Density-matrix conditions for an acyclic C₇H₉ cation in the Hubbard model

The neutral parent is C₇H₉, with the SMILES [CH2]C(C=C)=CC=C. Its seven carbons, numbered in that order, have one π orbital each, and the six bonds are 1–2–3–4, 5–6–7 and 2–5. The Hamiltonian is H = −t Σ hᵢⱼ + U Σ nᵢ↑nᵢ↓, where hᵢⱼ = Σσ (c†ᵢσ cⱼσ + h.c.) hops along a bond. Here t = 1 and U = 2, so energies are in units of t.

We bound E₀, the lowest energy of this finite lattice model with six π electrons and any spin, by minimizing ⟨H⟩ under conditions that every two-electron density matrix obeys. The dual solutions are verified in interval arithmetic.

Bounds are rounded outwards (lower ones down, upper ones up). Gaps, gains and their percentages come from the printed numbers.

The Hückel levels are ±1.970, ±1.286, ±0.684 and 0, so six free electrons close a shell below a gap of 0.684. The best determinant found, which breaks spin symmetry with |n↑ − n↓| up to 0.51, gives E₀ ≤ −5.2679 and a Lanczos vector of spin 0 over 1225 determinants gives E₀ ≤ −5.7870, a correlation energy of 0.5191.

Averaged over spin rotations, the one- and two-electron density matrices have 665 distinct entries, which fix ⟨H⟩ and are tied by ⟨Σnᵢ⟩ = 6 and ⟨c†c(Σnᵢ − 6)⟩ = 0. Condition D asks for ⟨A†A⟩ ≥ 0 for every combination A of products cc, which gives blocks of 28 singlet and 21 triplet pairs. Alone, it lets all 15 electron pairs take the ground state of two electrons with the one-body terms divided by 5. That energy is at least −0.6773 for a singlet and −0.6511 for a triplet, so E₀ ≥ 15×(−0.6773) = −10.1595. This puts 5.03 electrons in one orbital.

Q does the same for c†c†, and G for c†c less a constant, with 49 charge and 49 spin operators. T1 and T2 ask for ⟨A†A + AA†⟩ ≥ 0 with A made of ccc or of c†cc, in which three-electron terms cancel; T2 has 343 spin-½ and 147 spin-3/2 operators.

conditions | largest block | seconds | E₀ ≥ | gap/correlation energy
DQ | 28 | 0.7 | −6.447 | 127%
DG | 49 | 1.2 | −5.889 | 20%
DQG | 49 | 1.4 | −5.8617 | 14%
DQG + T1 | 112 | 3.5 | −5.8116 | 4.7%
DQG + T2 terms within a bond | 49 | 1.5 | −5.8617 | 14%
DQG + T2 terms on any two atoms | 133 | 2.6 | −5.8295 | 8.2%
DQG + T1 + T2 | 343 | 37 | −5.7926 | 1.1%

The optima found violate the missing conditions by these lowest eigenvalues, for A with a unit vector of coefficients over distinct products of spin orbitals.

optimum | Q (singlet, triplet) | G (charge, spin) | T1 (spin ½, 3/2) | T2 (spin ½, 3/2)
D | −1.9, −1.9 | −3.5, −10 | −2.0, −2.0 | −10, −10
DQ | imposed | −0.16, −0.19 | −0.077, −0.037 | −0.26, −0.20
DG | −0.037, −0.0011 | imposed | −0.040, −0.013 | −0.055, −0.020
DQG | imposed | imposed | −0.015, −0.0087 | −0.023, −0.014
DQG + T1 | imposed | imposed | imposed | −0.0066, −0.0050

A most violated T2 operator at the DQG optimum has 3%, 64% and 33% of its weight on one, two and three atoms. Of the 0.0691 that T1 and T2 gain together, T1 alone brings 73% and T2 within bonds 0%. Taking one block out of DQG lowers its unrounded bound by 0.109 for G's spin block, 0.082 for D's singlets, 0.026 for Q's singlets, 0.023 for G's charge block and 0.007 for D's triplets, and by under 0.001 for Q's triplets. Some of the uncertified optimal moments compare with the trial state's as follows.

moment | DQ | DQG | all five | trial state
⟨n₁⟩ | 0.779 | 0.784 | 0.775 | 0.774
⟨n₂⟩ | 0.896 | 0.897 | 0.899 | 0.899
⟨n₃⟩ | 0.964 | 0.969 | 0.984 | 0.986
⟨n₄⟩ | 0.940 | 0.936 | 0.956 | 0.959
⟨n₅⟩ | 0.743 | 0.736 | 0.717 | 0.713
⟨n₁↑n₁↓⟩ | 0.029 | 0.052 | 0.061 | 0.062
⟨n₂↑n₂↓⟩ | 0.073 | 0.137 | 0.151 | 0.153
⟨n₃↑n₃↓⟩ | 0.092 | 0.145 | 0.157 | 0.158
⟨n₄↑n₄↓⟩ | 0.079 | 0.113 | 0.125 | 0.126
⟨n₅↑n₅↓⟩ | 0.024 | 0.066 | 0.078 | 0.079
⟨h₁₂⟩ | 1.323 | 1.286 | 1.320 | 1.326
⟨h₂₃⟩ | 0.727 | 0.811 | 0.769 | 0.763
⟨h₂₅⟩ | 0.991 | 1.013 | 1.034 | 1.034
⟨h₃₄⟩ | 1.665 | 1.611 | 1.654 | 1.661
⟨h₅₆⟩ | 1.084 | 1.120 | 1.120 | 1.119
⟨S₁·S₂⟩ | −0.445 | −0.262 | −0.259 | −0.259
⟨S₂·S₃⟩ | −0.144 | −0.111 | −0.083 | −0.081
⟨S₂·S₅⟩ | −0.229 | −0.135 | −0.130 | −0.128
⟨S₃·S₄⟩ | −0.692 | −0.435 | −0.451 | −0.454
natural occupation 2 | 1.926 | 1.921 | 1.922 | 1.923
natural occupation 3 | 1.856 | 1.784 | 1.845 | 1.856
natural occupation 4 | 0.085 | 0.154 | 0.120 | 0.115
natural occupation 5 | 0.074 | 0.099 | 0.089 | 0.085

As U varies, the first three rungs give these lower bounds.

U | best determinant | trial spin | E₀ ≤ | DQ | DG | DQG | last gap/correlation energy
−4 | −14.812 | 0 | −15.531 | −60.847 | −15.714 | −15.687 | 22%
1 | −6.554 | 0 | −6.695 | −6.957 | −6.718 | −6.712 | 12%
2 | −5.2679 | 0 | −5.7870 | −6.447 | −5.889 | −5.8617 | 14%
4 | −3.626 | 0 | −4.591 | −5.909 | −4.970 | −4.881 | 30%
8 | −2.507 | 0 | −3.485 | −5.482 | −4.315 | −4.138 | 67%
16 | −2.110 | 0 | −2.762 | −5.217 | −3.968 | −3.728 | 148%